Thermal magnetization of the spin-½ Heisenberg antiferromagnet in a field on the trimerized chain at T = 8

The infinite trimerized chain has sites A, B and C in each cell (x). With a bare letter meaning cell 0, the bonds of type 1 are the translates of A–B and B–C; those of type 2 are the translates of A–C(−1). Each site has Pauli matrices σ = (X, Y, Z), and H is the sum of σᵢ·σⱼ over bonds of type 1, (1/2) σᵢ·σⱼ over bonds of type 2 and −4 Zᵢ over sites. Bound ⟨Z₁⟩, where spin 1 is on A, in any equilibrium state at temperature T = 8 that has all of H's symmetries.

Bounds are rounded outwards (lower ones down, upper ones up), unless marked "about". Gaps come from the printed numbers.

In equilibrium no local operator a can lower the free energy, which gives the energy–entropy balance ⟨a†[H,a]⟩/T ≥ ⟨a†a⟩ ln(⟨a†a⟩/⟨aa†⟩). The right side is convex, and so at least its tangent (1 + t)⟨a†a⟩ − c⟨aa†⟩ whenever c ≥ eᵗ.

Number the nearby sites 2 = B, 3 = C(−1), 4 = C. Then [H, X₁] = −2iZ₁Y₂ + 2iY₁Z₂ − iZ₁Y₃ + iY₁Z₃ − 8iY₁ and [H, Z₁] = −2iY₁X₂ + 2iX₁Y₂ − iY₁X₃ + iX₁Y₃, and so on. Symmetry, with complex conjugation, reduces the averages needed below to m₁ = ⟨Z₁⟩, m₂ = ⟨Z₂⟩, m₃ = ⟨Z₁Z₂⟩, m₄ = ⟨X₁X₂⟩, m₅ = ⟨X₁X₂Z₄⟩, m₆ = ⟨X₁X₃⟩, m₇ = ⟨Z₁Z₃⟩, m₈ = ⟨X₁Z₂X₃⟩, m₉ = ⟨Z₁Z₂Z₃⟩, m₁₀ = ⟨Z₂Z₃⟩, m₁₁ = ⟨X₁X₄⟩, m₁₂ = ⟨Z₁Z₄⟩ and m₁₃ = ⟨X₂X₃⟩. Each inequality is scaled to whole numbers.

For a lower bound:
a = X₁ + X₁Z₂ + iY₁ + iY₁Z₂ has ⟨a†a⟩ = 4 − 4m₁ + 4m₂ − 4m₃, ⟨aa†⟩ = 4 + 4m₁ + 4m₂ + 4m₃ and ⟨a†[H,a]⟩ = −24 + 28m₁ − 24m₂ + 24m₃ − 24m₄ + 8m₅ − 4m₆ − 4m₇ − 4m₈ − 4m₉ + 4m₁₀, and with t = −1/8, c = 23/26 gives −77 + 274m₁ − 77m₂ + 261m₃ − 78m₄ + 26m₅ − 13m₆ − 13m₇ − 13m₈ − 13m₉ + 13m₁₀ ≥ 0.
a = X₁ + iY₁ has ⟨a†a⟩ = 2 − 2m₁, ⟨aa†⟩ = 2 + 2m₁ and ⟨a†[H,a]⟩ = −16 + 18m₁ + 4m₂ − 4m₃ − 4m₄ − 2m₆ − 2m₇, and with t = −1/4, c = 11/14 gives −54 + 149m₁ + 14m₂ − 14m₃ − 14m₄ − 7m₆ − 7m₇ ≥ 0.
a = X₂ − iY₂ has ⟨a†a⟩ = 2 + 2m₂, ⟨aa†⟩ = 2 − 2m₂ and ⟨a†[H,a]⟩ = 16 − 8m₁ + 16m₂ − 8m₃ − 8m₄, and with t = 1, c = 11/4 gives 7 − 2m₁ − 15m₂ − 2m₃ − 2m₄ ≥ 0.
a = Z₂ − iX₁Y₂ + iY₁X₂ − Z₁ has ⟨a†a⟩ = 4 − 4m₃ − 8m₄, ⟨aa†⟩ = 4 − 4m₃ + 8m₄ and ⟨a†[H,a]⟩ = 16 − 20m₃ − 40m₄ − 4m₆ − 2m₇ + 2m₁₀ + 8m₁₁ + 4m₁₂ + 4m₁₃, and with t = 1, c = 11/4 gives 20 − 22m₃ + 132m₄ − 2m₆ − m₇ + m₁₀ + 4m₁₁ + 2m₁₂ + 2m₁₃ ≥ 0.
Added with weights 1, 14, 8, 2, these make −737 + 2344m₁ − m₂ + 5m₃ − 26m₄ + 26m₅ − 115m₆ − 113m₇ − 13m₈ − 13m₉ + 15m₁₀ + 8m₁₁ + 4m₁₂ + 4m₁₃ ≥ 0. As no m exceeds 1 in size, m₁ ≥ 197/1172, about 0.168.

For an upper bound:
a = X₂ + iY₂ has ⟨a†a⟩ = 2 − 2m₂, ⟨aa†⟩ = 2 + 2m₂ and ⟨a†[H,a]⟩ = −16 + 8m₁ + 16m₂ − 8m₃ − 8m₄, and with t = −1/4, c = 11/14 gives −27 + 14m₁ + 71m₂ − 14m₃ − 14m₄ ≥ 0.
a = X₁ − iY₁ has ⟨a†a⟩ = 2 + 2m₁, ⟨aa†⟩ = 2 − 2m₁ and ⟨a†[H,a]⟩ = 16 + 14m₁ − 4m₂ − 4m₃ − 4m₄ − 2m₆ − 2m₇, and with t = 1, c = 11/4 gives 14 − 31m₁ − 2m₂ − 2m₃ − 2m₄ − m₆ − m₇ ≥ 0.
a = Z₂ − iX₁Y₂ + iY₁X₂ − Z₁ has ⟨a†a⟩ = 4 − 4m₃ − 8m₄, ⟨aa†⟩ = 4 − 4m₃ + 8m₄ and ⟨a†[H,a]⟩ = 16 − 20m₃ − 40m₄ − 4m₆ − 2m₇ + 2m₁₀ + 8m₁₁ + 4m₁₂ + 4m₁₃, and with t = 1, c = 11/4 gives 20 − 22m₃ + 132m₄ − 2m₆ − m₇ + m₁₀ + 4m₁₁ + 2m₁₂ + 2m₁₃ ≥ 0.
a = X₁ − X₁Z₂ − iY₁ + iY₁Z₂ has ⟨a†a⟩ = 4 + 4m₁ − 4m₂ − 4m₃, ⟨aa†⟩ = 4 − 4m₁ − 4m₂ + 4m₃ and ⟨a†[H,a]⟩ = 40 + 36m₁ − 40m₂ − 40m₃ − 24m₄ − 8m₅ − 4m₆ − 4m₇ + 4m₈ + 4m₉ + 4m₁₀, and with t = 3/2, c = 9/2 gives 26 − 47m₁ − 26m₂ + 46m₃ − 6m₄ − 2m₅ − m₆ − m₇ + m₈ + m₉ + m₁₀ ≥ 0.
The positive operator (1 − Z₃)(1 − Z₁) gives 1 − 2m₁ + m₇ ≥ 0.
Added with weights 5, 83, 2, 6, 91, these make 1314 − 2967m₁ + 33m₂ − 4m₃ − 8m₄ − 12m₅ − 93m₆ + 6m₈ + 6m₉ + 8m₁₀ + 8m₁₁ + 4m₁₂ + 4m₁₃ ≥ 0. As no m exceeds 1 in size, m₁ ≤ 500/989, about 0.506.

Imposing this for every a on k connected sites, at 12 equally spaced t up to ±1.375, with stationarity and positive density matrices on k + 1 sites, is a semidefinite program. Gaps are relative to a 14-site cluster's uncertified 0.39.
k | shapes of k sites | unknown averages | m₁ ≥ | m₁ ≤ | gap | time
1 | 2 | 6 | 0.114 | 0.522 | 105% | 0.2 s
2 | 2 | 17 | 0.356 | 0.423 | 17% | 0.3 s
3 | 2 | 53 | 0.380 | 0.403 | 5.9% | 2 s

At k = 3, the range is [−1.000, 1.000] without the balance inequalities, [0.380, 0.594] with only the negative t, [0.291, 0.403] with only the positive t, and [0.375, 0.406] with four t up to ±1.125. Leaving out stationarity gives [0.375, 0.409]. At other temperatures, with the t spaced to suit, it is [0.117, 0.120] at T = 32, [0.220, 0.227] at T = 16, [0.573, 0.630] at T = 4 and [0.741, 0.831] at T = 2.